Certifying the spin gap of a seven-site cluster with 13 bonds in the Hubbard model

The seven sites have one orbital each, and the 13 bonds are 1–2, 3–4–5–6–7, 1–3, 1–4, 1–5, 1–6, 1–7, 3–7, 4–6 and 5–7. The Hamiltonian is H = −t Σ hᵢⱼ + U Σ nᵢ↑nᵢ↓, where hᵢⱼ = Σσ (c†ᵢσ cⱼσ + h.c.) hops along a bond. Here t = 1 and U = 6, so energies are in units of t.

For five electrons in this finite lattice model, E(S) is the lowest energy with total spin S. Which spin lies lowest, and by how much?

Bounds are rounded outwards (lower ones down, upper ones up). Gaps and percentages come from the rounded numbers.

The one-electron levels are −4.1256, −0.4938, −0.2646, 0, 1, 1.6947 and 2.1894, so five free electrons leave an open shell, with one in the orbital at −0.2646. Site by site, the frontier orbital is (0.15, 0.57, −0.69, −0.17, 0.25, 0.25, −0.17) at −0.2646.

S | multiplets | free electrons | E(S) ≤ (numerical eigenvector)
1/2 | 490 | −9.50 | −7.1035
3/2 | 224 | −9.01 | −7.0580
5/2 | 21 | −3.88 | −3.8840

The trial states suggest Δ = E(3/2) − E(1/2) ≈ 0.0455, but a positive lower bound on Δ needs a lower bound on E(3/2) above −7.1035. We minimize ⟨H⟩ over moments for which ⟨A†B⟩ is a positive semidefinite matrix, and verify the dual solution in interval arithmetic. The sector enters as ⟨A†Z⟩ = 0 for Z = Σnᵢ − 5 and the total Sᶻ − S and S⁺, which annihilate a multiplet's top state. Operators that lead to an impossible sector are set to annihilate the state. Moments are averaged over the four permutations of the sites that preserve H. Rung 0 draws A and B from 1, cᵢσ, nᵢ, nᵢ↑nᵢ↓, cᵢ↑cᵢ↓ and the spins Sᵢ, and each later rung adds a family, all together with adjoints, spin-rotated images and i ↔ j.

rung | added | moments | seconds | E(1/2) ≥ | E(3/2) ≥ | Δ ≥ | Δ ≤
0 | – | 165 and 165 | 0.08 | −9.4614 | −9.0097 | −1.9062 | 2.4034
1 | nᵢ↓cᵢ↑ on the 7 sites | 233 and 233 | 0.1 | −8.0678 | −7.2977 | −0.1942 | 1.0098
2 | Sᶻᵢcⱼ↑ + S⁻ᵢcⱼ↓ on the 13 bonds | 635 and 635 | 0.7 | −7.3206 | −7.1299 | −0.0264 | 0.2626
3 | Sᶻᵢcₖ↑ + S⁻ᵢcₖ↓ on the 8 pairs i, k two bonds apart | 1071 and 1071 | 2.7 | −7.2151 | −7.1036 | −0.0001 | 0.1571
4 | S⁺ᵢcⱼ↓ on the 13 bonds | 1552 and 1552 | 25 | −7.1953 | −7.0598 | 0.0437 | 0.1373
5 | nᵢcⱼ↑ on the 13 bonds | 2271 and 2271 | 59 | −7.1610 | −7.0586 | 0.0449 | 0.1030
6 | Sᶻᵢ(nⱼ↓ − ½)cⱼ↑ + S⁻ᵢ(nⱼ↑ − ½)cⱼ↓ on the 13 bonds | 3420 and 3420 | 138 | −7.1369 | −7.0583 | 0.0452 | 0.0789
7 | c†ᵢσ cⱼσ′ and cᵢσ cⱼσ′ on the 13 bonds | 3607 and 3607 | 153 | −7.1338 | −7.0582 | 0.0453 | 0.0758

Rung 4 is the first to prove Δ > 0 at these digits, and the last bracket is 67% as wide as the expected gap. For the other spins, a certified diagonalization gives E(5/2) ≥ −3.8841. So the ground state is a doublet, and these bounds put every other spin at least 0.0453 higher. Here the sectors are small enough for verified Cholesky factorizations of H − E. With the numerical eigenvectors they give −7.1036 ≤ E(1/2) ≤ −7.1035 and −7.0581 ≤ E(3/2) ≤ −7.0580, so 0.0454 ≤ Δ ≤ 0.0456. The differences of each rung's two lower bounds, 0.7701, 0.1907, 0.1115, 0.1355, 0.1024, 0.0786 and 0.0756 from rung 1 on, are only estimates. At rung 4, a rotation-invariant mixture with only ⟨S²⟩ ≥ 15/4 has 484 moments and gives E(3/2) ≥ −7.1703, a loss of 0.1105. Keeping Sᶻ = 3/2 but dropping the condition on S⁺ gives −7.0601, a loss of 0.0003.

Some uncertified moments at rung 7, beside the symmetry-averaged trial states', are:

moment | S = 1/2, optimum | S = 1/2, trial | S = 3/2, optimum | S = 3/2, trial
⟨Sᶻ₁⟩ | 0.011 | 0.022 | −0.003 | −0.003
⟨Sᶻ₂⟩ | 0.281 | 0.379 | 0.443 | 0.443
⟨Sᶻ₃⟩ | −0.042 | −0.105 | 0.366 | 0.366
⟨Sᶻ₄⟩ | 0.137 | 0.124 | 0.282 | 0.282
⟨Sᶻ₅⟩ | −0.012 | −0.022 | 0.064 | 0.064
⟨h₁₂⟩ | 0.633 | 0.617 | 0.614 | 0.614
⟨h₁₃⟩ | 0.711 | 0.722 | 0.537 | 0.537
⟨h₁₄⟩ | 0.640 | 0.635 | 0.623 | 0.623
⟨h₁₅⟩ | 0.640 | 0.648 | 0.738 | 0.738
⟨h₃₄⟩ | 0.447 | 0.419 | 0.484 | 0.484
⟨h₄₅⟩ | 0.602 | 0.611 | 0.577 | 0.577
⟨h₅₆⟩ | 1.037 | 1.027 | 1.031 | 1.032
electrons per orbital at −0.4938 | 1.147 | 1.117 | 0.974 | 0.974
electrons per orbital at −0.2646 | 0.821 | 0.832 | 0.997 | 0.997
electrons per orbital at 0.0000 | 0.982 | 1.000 | 1.000 | 1.000
electrons per orbital at 1.0000 | 0.056 | 0.044 | 0.054 | 0.054
electrons per orbital at 1.6947 | 0.050 | 0.050 | 0.064 | 0.064

For other values of U the first rungs give these lower bounds on Δ.

U | E(1/2) ≤ | E(3/2) ≤ | difference | rung 1 | rung 2 | rung 3 | rung 4 | rung 5
−8 | −21.333 | −14.936 | 6.397 | 6.054 | 6.197 | 6.262 | 6.384 | 6.391
−2 | −11.797 | −10.173 | 1.624 | 1.575 | 1.600 | 1.612 | 1.623 | 1.623
1 | −8.634 | −8.535 | 0.099 | 0.085 | 0.093 | 0.096 | 0.098 | 0.098
2 | −8.172 | −8.131 | 0.041 | −0.007 | 0.024 | 0.032 | 0.040 | 0.040
4 | −7.541 | −7.502 | 0.039 | −0.107 | −0.007 | 0.012 | 0.037 | 0.038
8 | −6.782 | −6.738 | 0.044 | −0.274 | −0.051 | −0.019 | 0.040 | 0.042
16 | −6.081 | −6.068 | 0.013 | −0.488 | −0.130 | −0.082 | 0.007 | 0.011